29 free fermions in a polyomino of 16 squares

· · · A B C ·
D E F G H I J
K L M N O P ·

A to P are unit squares. Spinless fermions fill the lowest 29 levels λₙ of the continuum −∇² in their union, which has hard walls. Bound each level and the total energy. Which level is sin πx sin πy?

Bounds are rounded outwards (lower ones down, upper ones up). Gaps and percentages come from the printed bounds.

With area 16, the Li–Yau bound on the sum is 2π×29²/16 ≥ 330.2. Cutting the region into rectangles, and freeing each side that isn't entirely wall, lowers every level. A rectangle's levels are π² times the sum of (half-waves/length)² along x and y:

piece | size | hard on | levels/π²
ABCGHINOP | 3×3 | bottom, top | 0 + (1/3)² = 1/9; (1/3)² + (1/3)² = 2/9; 0 + (2/3)² = 4/9; (1/3)² + (2/3)² = 5/9; (2/3)² + (1/3)² = 5/9; (2/3)² + (2/3)² = 8/9; 0 + 1 = 1; (1/3)² + 1 = 10/9; 1 + (1/3)² = 10/9; (2/3)² + 1 = 13/9; 1 + (2/3)² = 13/9; 0 + (4/3)² = 16/9; (1/3)² + (4/3)² = 17/9; (4/3)² + (1/3)² = 17/9; 1 + 1 = 2; (2/3)² + (4/3)² = 20/9; (4/3)² + (2/3)² = 20/9; too high: 0 + (5/3)² = 25/9
DEFKLM | 3×2 | left, bottom, top | (1/6)² + (1/2)² = 5/18; (1/2)² + (1/2)² = 1/2; (5/6)² + (1/2)² = 17/18; (1/6)² + 1 = 37/36; (1/2)² + 1 = 5/4; (7/6)² + (1/2)² = 29/18; (5/6)² + 1 = 61/36; (1/6)² + (3/2)² = 41/18; (7/6)² + 1 = 85/36; (1/2)² + (3/2)² = 5/2; (3/2)² + (1/2)² = 5/2; too high: (5/6)² + (3/2)² = 53/18
J | 1×1 | right, bottom, top | (1/2)² + 1 = 5/4; too high: (3/2)² + 1 = 13/4

Hard partitions raise every level:

piece | size | levels/π²
ABCGHINOP | 3×3 | (1/3)² + (1/3)² = 2/9; (1/3)² + (2/3)² = 5/9; (2/3)² + (1/3)² = 5/9; (2/3)² + (2/3)² = 8/9; (1/3)² + 1 = 10/9; 1 + (1/3)² = 10/9; (2/3)² + 1 = 13/9; 1 + (2/3)² = 13/9; (1/3)² + (4/3)² = 17/9; (4/3)² + (1/3)² = 17/9; 1 + 1 = 2; (2/3)² + (4/3)² = 20/9; (4/3)² + (2/3)² = 20/9; 1 + (4/3)² = 25/9; (4/3)² + 1 = 25/9; (1/3)² + (5/3)² = 26/9; (5/3)² + (1/3)² = 26/9; too high: (2/3)² + (5/3)² = 29/9
DEFKLM | 3×2 | (1/3)² + (1/2)² = 13/36; (2/3)² + (1/2)² = 25/36; (1/3)² + 1 = 10/9; 1 + (1/2)² = 5/4; (2/3)² + 1 = 13/9; 1 + 1 = 2; (4/3)² + (1/2)² = 73/36; (1/3)² + (3/2)² = 85/36; (2/3)² + (3/2)² = 97/36; (4/3)² + 1 = 25/9; (5/3)² + (1/2)² = 109/36; too high: 1 + (3/2)² = 13/4
J | 1×1 | 1 + 1 = 2; too high: 1 + 2² = 5

Crouzeix–Raviart levels μₙ on triangles of diameter at most h give 1/λₙ ≤ 1/μₙ + (0.1893h)² (Liu). This proves λ₃₂ ≥ 31.2, which lets the Lehmann–Goerisch method turn 31 piecewise polynomial Ritz functions into lower bounds. Level by level, there are four lower bounds and two upper ones:

n | ≥ cut | ≥ enclosing 7×3 box | ≥ Liu | ≥ Lehmann | ≤ Ritz | ≤ partitioned
1 | 1.09 | 1.29 | 1.84 | 1.85091 | 1.85093 | 2.20
2 | 2.19 | 1.90 | 3.06 | 3.06826 | 3.06827 | 3.57
3 | 2.74 | 2.90 | 4.21 | 4.23412 | 4.23413 | 5.49
4 | 4.38 | 4.31 | 5.33 | 5.34916 | 5.34918 | 5.49
5 | 4.93 | 4.58 | 5.95 | 5.97142 | 5.97143 | 6.86
6 | 5.48 | 5.19 | 8.01 | 8.04170 | 8.04172 | 8.78
7 | 5.48 | 6.13 | 8.59 | 8.65815 | 8.65818 | 10.97
8 | 8.77 | 6.19 | 10.24 | 10.29150 | 10.29152 | 10.97
9 | 9.32 | 7.60 | 10.63 | 10.69614 | 10.69616 | 10.97
10 | 9.86 | 8.34 | 10.99 | 11.05053 | 11.05054 | 12.34
11 | 10.14 | 9.42 | 12.02 | 12.09258 | 12.09260 | 14.26
12 | 10.96 | 10.07 | 13.18 | 13.26753 | 13.26755 | 14.26
13 | 10.96 | 10.67 | 13.92 | 14.00404 | 14.00405 | 14.26
14 | 12.33 | 10.96 | 14.58 | 14.67612 | 14.67615 | 18.65
15 | 12.33 | 11.63 | 15.95 | 16.06251 | 16.06254 | 18.65
16 | 14.25 | 11.68 | 16.84 | 16.95713 | 16.95716 | 19.74
17 | 14.25 | 13.09 | 18.33 | 18.49424 | 18.49426 | 19.74
18 | 15.90 | 13.98 | 19.04 | 19.21206 | 19.21209 | 19.74
19 | 16.72 | 14.25 | 19.60 | 19.73920 | 19.73921 | 20.02
20 | 17.54 | 14.90 | 20.54 | 20.76559 | 20.76571 | 21.94
21 | 18.64 | 17.12 | 21.20 | 21.38499 | 21.38503 | 21.94
22 | 18.64 | 17.27 | 22.77 | 23.02443 | 23.02451 | 23.31
23 | 19.73 | 17.41 | 23.30 | 23.52373 | 23.52393 | 26.60
24 | 21.93 | 17.74 | 23.70 | 23.96031 | 23.96050 | 27.42
25 | 21.93 | 18.35 | 24.54 | 24.82230 | 24.82254 | 27.42
26 | 22.48 | 19.35 | 26.23 | 26.51472 | 26.51527 | 27.42
27 | 23.30 | 19.73 | 26.50 | 26.79124 | 26.79188 | 28.52
28 | 24.67 | 20.70 | 27.61 | 27.92590 | 27.92690 | 28.52
29 | 24.67 | 20.76 | 28.02 | 28.40232 | 28.40284 | 29.89

Below, bracketing sums the cut and partitioned columns, and the finer Liu row and the last row sum theirs. The other rows are separate runs. Rows with a polynomial degree use Lehmann–Goerisch and Ritz, on meshes that are plain or graded towards the re-entrant corners. Liu's totals are compared with the last upper bound.

method | size | total ≥ | total ≤ | gap/upper | time
bracketing | 3 and 3 pieces | 385 | 500 | 23% | –
Liu, h = 0.35 | 728 edges | 406.4 | – | 12% | 0.1 s
Liu, h = 0.088 | 12128 edges | 456.7 | – | 0.90% | 3.6 s
degree 2 | 217 functions | no bound, as Ritz value 31 is 32.57 | 478.6 | – | 20 ms
degree 3 | 517 functions | 453.3 | 461.9 | 1.9% | 70 ms
degree 3, graded | 823 functions | 456.2 | 461.6 | 1.2% | 0.1 s
degree 5, graded | 3241 functions | 460.8328 | 460.8368 | 0.00087% | 0.4 s

The function sin πx sin πy vanishes on every grid line, so 2π² = 19.739… is an exact level. Only the enclosure of λ₁₉ contains it, so it is that level, and simple. It has 16 nodal domains, where Courant's theorem allows 19.